Energy bounds for the spin-1 XX chain with bonds from the substitution A → AAB, B → ABB

An infinite chain has spins Sₙ of length 1 (ħ = 1). A bond of type A adds SˣₙSˣₙ₊₁ + SʸₙSʸₙ₊₁ to H, and one of type B adds 0.25 (SˣₙSˣₙ₊₁ + SʸₙSʸₙ₊₁). The letters are those of the infinite word that A → AAB, B → ABB generates. Bound the ground-state energy per site, e.

Bounds are rounded outwards (lower ones down, upper ones up). Gaps come from the printed bounds.

The word begins AABAABABBAABAABABBAABABB. The letter counts transform by [[2, 1], [1, 2]], with leading eigenvalue 3, so A and B have frequencies 1/2 and 1/2. Counting longer words in the substituted ones gives theirs likewise. Share each term equally among the windows of three spins that hold it. H is the sum of the windows' operators, so e is at least the mean of their lowest levels.

bonds | frequency | operator | lowest level
AA | 1/6 | 0.5 (Sˣ₁Sˣ₂ + Sʸ₁Sʸ₂) + 0.5 (Sˣ₂Sˣ₃ + Sʸ₂Sʸ₃) | −√6/2 ≈ −1.2247
AB | 1/3 | 0.5 (Sˣ₁Sˣ₂ + Sʸ₁Sʸ₂) + 0.125 (Sˣ₂Sˣ₃ + Sʸ₂Sʸ₃) | −0.7871
BA | 1/3 | 0.125 (Sˣ₁Sˣ₂ + Sʸ₁Sʸ₂) + 0.5 (Sˣ₂Sˣ₃ + Sʸ₂Sʸ₃) | −0.7871
BB | 1/6 | 0.125 (Sˣ₁Sˣ₂ + Sʸ₁Sʸ₂) + 0.125 (Sˣ₂Sˣ₃ + Sʸ₂Sʸ₃) | −√6/8 ≈ −0.3062

So e ≥ −0.7799.

On four spins equal shares give −0.7650. Shares may depend on the word, if they still add up along the chain. These optimized and rounded ones do better:

bonds | frequency | operator | lowest level
AAB | 1/6 | 0.4 (Sˣ₁Sˣ₂ + Sʸ₁Sʸ₂) + 0.55 (Sˣ₂Sˣ₃ + Sʸ₂Sʸ₃) + 0.1 (Sˣ₃Sˣ₄ + Sʸ₃Sʸ₄) | −1.2412
ABA | 1/6 | 0.05 (Sˣ₁Sˣ₂ + Sʸ₁Sʸ₂) + 0.05 (Sˣ₂Sˣ₃ + Sʸ₂Sʸ₃) + 0.05 (Sˣ₃Sˣ₄ + Sʸ₃Sʸ₄) | −0.1787
ABB | 1/6 | 0.05 (Sˣ₁Sˣ₂ + Sʸ₁Sʸ₂) + 0.1 (Sˣ₂Sˣ₃ + Sʸ₂Sʸ₃) + 0.05 (Sˣ₃Sˣ₄ + Sʸ₃Sʸ₄) | −0.2353
BAA | 1/6 | 0.1 (Sˣ₁Sˣ₂ + Sʸ₁Sʸ₂) + 0.55 (Sˣ₂Sˣ₃ + Sʸ₂Sʸ₃) + 0.4 (Sˣ₃Sˣ₄ + Sʸ₃Sʸ₄) | −1.2412
BAB | 1/6 | 0.1 (Sˣ₁Sˣ₂ + Sʸ₁Sʸ₂) + 0.9 (Sˣ₂Sˣ₃ + Sʸ₂Sʸ₃) + 0.1 (Sˣ₃Sˣ₄ + Sʸ₃Sʸ₄) | −1.3686
BBA | 1/6 | 0.05 (Sˣ₁Sˣ₂ + Sʸ₁Sʸ₂) + 0.1 (Sˣ₂Sˣ₃ + Sʸ₂Sʸ₃) + 0.05 (Sˣ₃Sˣ₄ + Sʸ₃Sʸ₄) | −0.2353

So e ≥ −0.7501.

On five spins equal shares give −0.7533. These optimized and rounded ones do better:

bonds | frequency | operator | lowest level
AABA | 1/6 | 0 | 0
ABAA | 1/18 | 0.02 (Sˣ₁Sˣ₂ + Sʸ₁Sʸ₂) + 0.02 (Sˣ₂Sˣ₃ + Sʸ₂Sʸ₃) + 0.2 (Sˣ₃Sˣ₄ + Sʸ₃Sʸ₄) + 0.16 (Sˣ₄Sˣ₅ + Sʸ₄Sʸ₅) | −0.4771
ABAB | 1/9 | 0.02 (Sˣ₁Sˣ₂ + Sʸ₁Sʸ₂) + 0.08 (Sˣ₂Sˣ₃ + Sʸ₂Sʸ₃) + 0.44 (Sˣ₃Sˣ₄ + Sʸ₃Sʸ₄) + 0.09 (Sˣ₄Sˣ₅ + Sʸ₄Sʸ₅) | −0.7539
ABBA | 1/6 | 0 | 0
BAAB | 1/6 | 0.16 (Sˣ₁Sˣ₂ + Sʸ₁Sʸ₂) + 0.8 (Sˣ₂Sˣ₃ + Sʸ₂Sʸ₃) + 0.82 (Sˣ₃Sˣ₄ + Sʸ₃Sʸ₄) + 0.07 (Sˣ₄Sˣ₅ + Sʸ₄Sʸ₅) | −2.1560
BABB | 1/6 | 0.1 (Sˣ₁Sˣ₂ + Sʸ₁Sʸ₂) + 0.56 (Sˣ₂Sˣ₃ + Sʸ₂Sʸ₃) + 0.14 (Sˣ₃Sˣ₄ + Sʸ₃Sʸ₄) + 0.03 (Sˣ₄Sˣ₅ + Sʸ₄Sʸ₅) | −0.9870
BBAA | 1/9 | 0.02 (Sˣ₁Sˣ₂ + Sʸ₁Sʸ₂) + 0.06 (Sˣ₂Sˣ₃ + Sʸ₂Sʸ₃) + 0.2 (Sˣ₃Sˣ₄ + Sʸ₃Sʸ₄) + 0.16 (Sˣ₄Sˣ₅ + Sʸ₄Sʸ₅) | −0.5136
BBAB | 1/18 | 0.02 (Sˣ₁Sˣ₂ + Sʸ₁Sʸ₂) + 0.12 (Sˣ₂Sˣ₃ + Sʸ₂Sʸ₃) + 0.44 (Sˣ₃Sˣ₄ + Sʸ₃Sʸ₄) + 0.09 (Sˣ₄Sˣ₅ + Sʸ₄Sʸ₅) | −0.7928

So e ≥ −0.7353.

From above, cut the chain into blocks in symmetrized ground states, so that cut bonds average to zero. For example, open blocks have ground energies −1.414 for A, −0.354 for B, −2.660 for AAB, −2.904 for ABA, −1.879 for ABB and −1.789 for BAB. Optimized cuts give e ≤ −0.510 for blocks of up to 2 spins, −0.676 for 4, −0.695 for 6, −0.699 for 8 and −0.705 for 10. With up to six, the main blocks are ABBAA (33% of the spins), ABBAB (22%) and AABAA (22%). After 6 substitutions A and B become blocks of 729 and 729 spins that tile the chain with the frequencies of A and B. On them, matrix-product states of bond dimension 16 have energies of at most −525.85 and −525.02, so the mean energy over the mean length gives e ≤ −0.720.

In the optimized lower bounds below, each window may pass to the next any operator on their common spins, which can beat the shares printed above. A gap is the distance to −0.720, as a fraction of |e| ≈ 0.720.

spins | words | equal shares | gap | optimized | gap | time
3 | 4 | −0.7799 | 8.3% | −0.771 | 7.1% | 0.4 s
4 | 6 | −0.7650 | 6.3% | −0.747 | 3.8% | 1 s
5 | 8 | −0.7533 | 4.6% | −0.733 | 1.8% | 18 s

Hence −0.733 ≤ e ≤ −0.720. The lower bound comes from the optimized windows of five spins in this table, by a separate certificate that is not printed.